Traces of powers of H for six Pauli strings on three qubits

Each site has a spin ½ with Pauli matrices X, Y, Z, and a string is a product of these. From symmetries and four moments of the spectrum, bound the lowest eigenvalue E₀ of
  (a) H = Z₁X₂ − 2X₁Z₃ + 2Y₁Y₃ − 2X₂X₃ − X₂Z₃ − 2Y₂Z₃
  (b) H = Z₁X₂ + X₁Z₃ − Y₁Y₃ + X₂X₃ − X₂Z₃ − Y₂Z₃
  (c) H = −2Z₁X₂ − X₁Z₃ + 3Y₁Y₃ − 3X₂X₃ − 3X₂Z₃ + 2Y₂Z₃

Bounds are rounded outwards (lower ones down, upper ones up). Percentages come from the rounded numbers as printed.

(a) Let τ be the trace divided by 8, which picks out the constant term. Then τ(H) = 0 and τ(H²) = 1 + 4 + 4 + 4 + 1 + 4 = 18. The commuting pairs give
  2(Z₁X₂)(−2X₂X₃) = −4Z₁X₃
  2(Z₁X₂)(−X₂Z₃) = −2Z₁Z₃
  2(−2X₁Z₃)(2Y₁Y₃) = −8Z₁X₃
  2(−2X₁Z₃)(−X₂Z₃) = 4X₁X₂
  2(−2X₁Z₃)(−2Y₂Z₃) = 8X₁Y₂
  2(−2X₂X₃)(−2Y₂Z₃) = 8Z₂Y₃
so H² = 18 − 12Z₁X₃ − 2Z₁Z₃ + 4X₁X₂ + 8X₁Y₂ + 8Z₂Y₃. Pairing equal strings, τ(H³) = 0 and τ(H⁴) = 18² + 12² + 2² + 4² + 8² + 8² = 616.

By Samuelson's inequality, a value taken by a fraction w of a list is within √(variance·(1/w − 1)) of its mean. With w = 1/8, E₀ ≥ −√(18·7) = −3√14 ≥ −11.2250. But every term has an even number of spins and the number of sites is odd, so by Kramers' theorem every level is at least double. Then w = 1/4 and E₀ ≥ −3√6 ≥ −7.3485.

The string Z₁Z₂ anticommutes with every term, so −E₀ is a level of equal multiplicity, and E₀² fills at least 1/2 of the spectrum of H². For H², the variance is τ(H⁴) − τ(H²)². Here the mean is 18 and the variance is 616 − 324 = 292. So E₀² ≤ 18 + √(292·1) = 18 + 2√73, and E₀ ≥ −5.9236.

The best mixed state proportional to (H − b)² has as its energy the lower root of τ(H²)x² − τ(H³)x − τ(H²)². From 18x² − 324 = 0, E₀ ≤ −3√2 ≤ −4.2426. To do better, take the state (unnormalized, with Z = 1 on ↑):
  7|↑↑↑⟩ + (−5 + 3i)|↑↑↓⟩ + 5i|↑↓↑⟩ + (4 − i)|↑↓↓⟩ + (7 − i)|↓↑↑⟩ + (5 + i)|↓↑↓⟩ + (3 + 4i)|↓↓↑⟩ + |↓↓↓⟩ on sites 1, 2 and 3, with ⟨X₁Z₃⟩ = 174/227, ⟨Y₁Y₃⟩ = −130/227, ⟨Z₁X₂⟩ = −90/227, ⟨X₂X₃⟩ = 138/227, ⟨X₂Z₃⟩ = 70/227, ⟨Y₂Z₃⟩ = 148/227
This gives ⟨H⟩ = −90/227 − 2·(174/227) + 2·(−130/227) − 2·(138/227) − 70/227 − 2·(148/227) = −1340/227 ≤ −5.9030.

Hence −5.9236 ≤ E₀ ≤ −5.9030, a gap of 0.35% of the trial energy's depth below the spectrum's mean (at 0). Numerically (uncertified) E₀ ≈ −5.9235, so the upper bound has over 99% of the slack.

(b) Here τ(H²) = 1 + 1 + 1 + 1 + 1 + 1 = 6. The commuting pairs give
  2(Z₁X₂)(X₂X₃) = 2Z₁X₃
  2(Z₁X₂)(−X₂Z₃) = −2Z₁Z₃
  2(X₁Z₃)(−Y₁Y₃) = −2Z₁X₃
  2(X₁Z₃)(−X₂Z₃) = −2X₁X₂
  2(X₁Z₃)(−Y₂Z₃) = −2X₁Y₂
  2(X₂X₃)(−Y₂Z₃) = −2Z₂Y₃
so H² = 6 − 2Z₁Z₃ − 2X₁X₂ − 2X₁Y₂ − 2Z₂Y₃. Pairing equal strings, τ(H³) = 0 and τ(H⁴) = 6² + 2² + 2² + 2² + 2² = 52.

With w = 1/8, E₀ ≥ −√(6·7) = −√42 ≥ −6.4808. Again every level is at least double. Then w = 1/4 and E₀ ≥ −3√2 ≥ −4.2427.

The string Z₁Z₂ anticommutes with every term, so E₀² fills at least 1/2 of the spectrum of H². Here the mean is 6 and the variance is 52 − 36 = 16. So E₀² ≤ 6 + √(16·1) = 10, and E₀ ≥ −√10 ≥ −3.1623.

From 6x² − 36 = 0, E₀ ≤ −√6 ≤ −2.4494. To do better, take the state:
  (4 − 2i)|↑↑↑⟩ + (−2 − 3i)|↑↑↓⟩ + (3 + 3i)|↑↓↑⟩ + (−3 + 2i)|↑↓↓⟩ − 6|↓↑↑⟩ + (−6 − 2i)|↓↓↑⟩ on sites 1, 2 and 3, with ⟨X₁Z₃⟩ = −24/35, ⟨Y₁Y₃⟩ = 13/35, ⟨Z₁X₂⟩ = −3/7, ⟨X₂X₃⟩ = −31/70, ⟨X₂Z₃⟩ = 3/5, ⟨Y₂Z₃⟩ = 43/70
This gives ⟨H⟩ = −3/7 − 24/35 − 13/35 − 31/70 − 3/5 − 43/70 = −22/7 ≤ −3.1428.

Hence −3.1623 ≤ E₀ ≤ −3.1428, a gap of 0.62% of the trial energy's depth below the spectrum's mean (at 0). Numerically E₀ ≈ −3.16228, so the upper bound has all of the slack, but for rounding.

(c) Here τ(H²) = 4 + 1 + 9 + 9 + 9 + 4 = 36. The commuting pairs give
  2(−2Z₁X₂)(−3X₂X₃) = 12Z₁X₃
  2(−2Z₁X₂)(−3X₂Z₃) = 12Z₁Z₃
  2(−X₁Z₃)(3Y₁Y₃) = −6Z₁X₃
  2(−X₁Z₃)(−3X₂Z₃) = 6X₁X₂
  2(−X₁Z₃)(2Y₂Z₃) = −4X₁Y₂
  2(−3X₂X₃)(2Y₂Z₃) = −12Z₂Y₃
so H² = 36 + 6Z₁X₃ + 12Z₁Z₃ + 6X₁X₂ − 4X₁Y₂ − 12Z₂Y₃. Pairing equal strings, τ(H³) = 0 and τ(H⁴) = 36² + 6² + 12² + 6² + 4² + 12² = 1672.

With w = 1/8, E₀ ≥ −√(36·7) = −6√7 ≥ −15.8746. Again every level is at least double. Then w = 1/4 and E₀ ≥ −6√3 ≥ −10.3924.

The string Z₁Z₂ anticommutes with every term, so E₀² fills at least 1/2 of the spectrum of H². Here the mean is 36 and the variance is 1672 − 1296 = 376. So E₀² ≤ 36 + √(376·1) = 36 + 2√94, and E₀ ≥ −7.4425.

From 36x² − 1296 = 0, E₀ ≤ −6. To do better, take the state:
  (6 + 2i)|↑↑↑⟩ + (2 − i)|↑↑↓⟩ + 7|↑↓↑⟩ + (1 + 2i)|↑↓↓⟩ + (2 + 2i)|↓↑↑⟩ + (2 − 3i)|↓↑↓⟩ + (2 − 2i)|↓↓↑⟩ + (3 + 3i)|↓↓↓⟩ on sites 1, 2 and 3, with ⟨X₁Z₃⟩ = 14/73, ⟨Y₁Y₃⟩ = −27/73, ⟨Z₁X₂⟩ = ⟨X₂Z₃⟩ = 45/73, ⟨X₂X₃⟩ = 46/73, ⟨Y₂Z₃⟩ = −42/73
This gives ⟨H⟩ = −2·(45/73) − 14/73 + 3·(−27/73) − 3·(46/73) − 3·(45/73) + 2·(−42/73) = −542/73 ≤ −7.4246.

Hence −7.4425 ≤ E₀ ≤ −7.4246, a gap of 0.24% of the trial energy's depth below the spectrum's mean (at 0). Numerically E₀ ≈ −7.44249, so the upper bound has over 99% of the slack.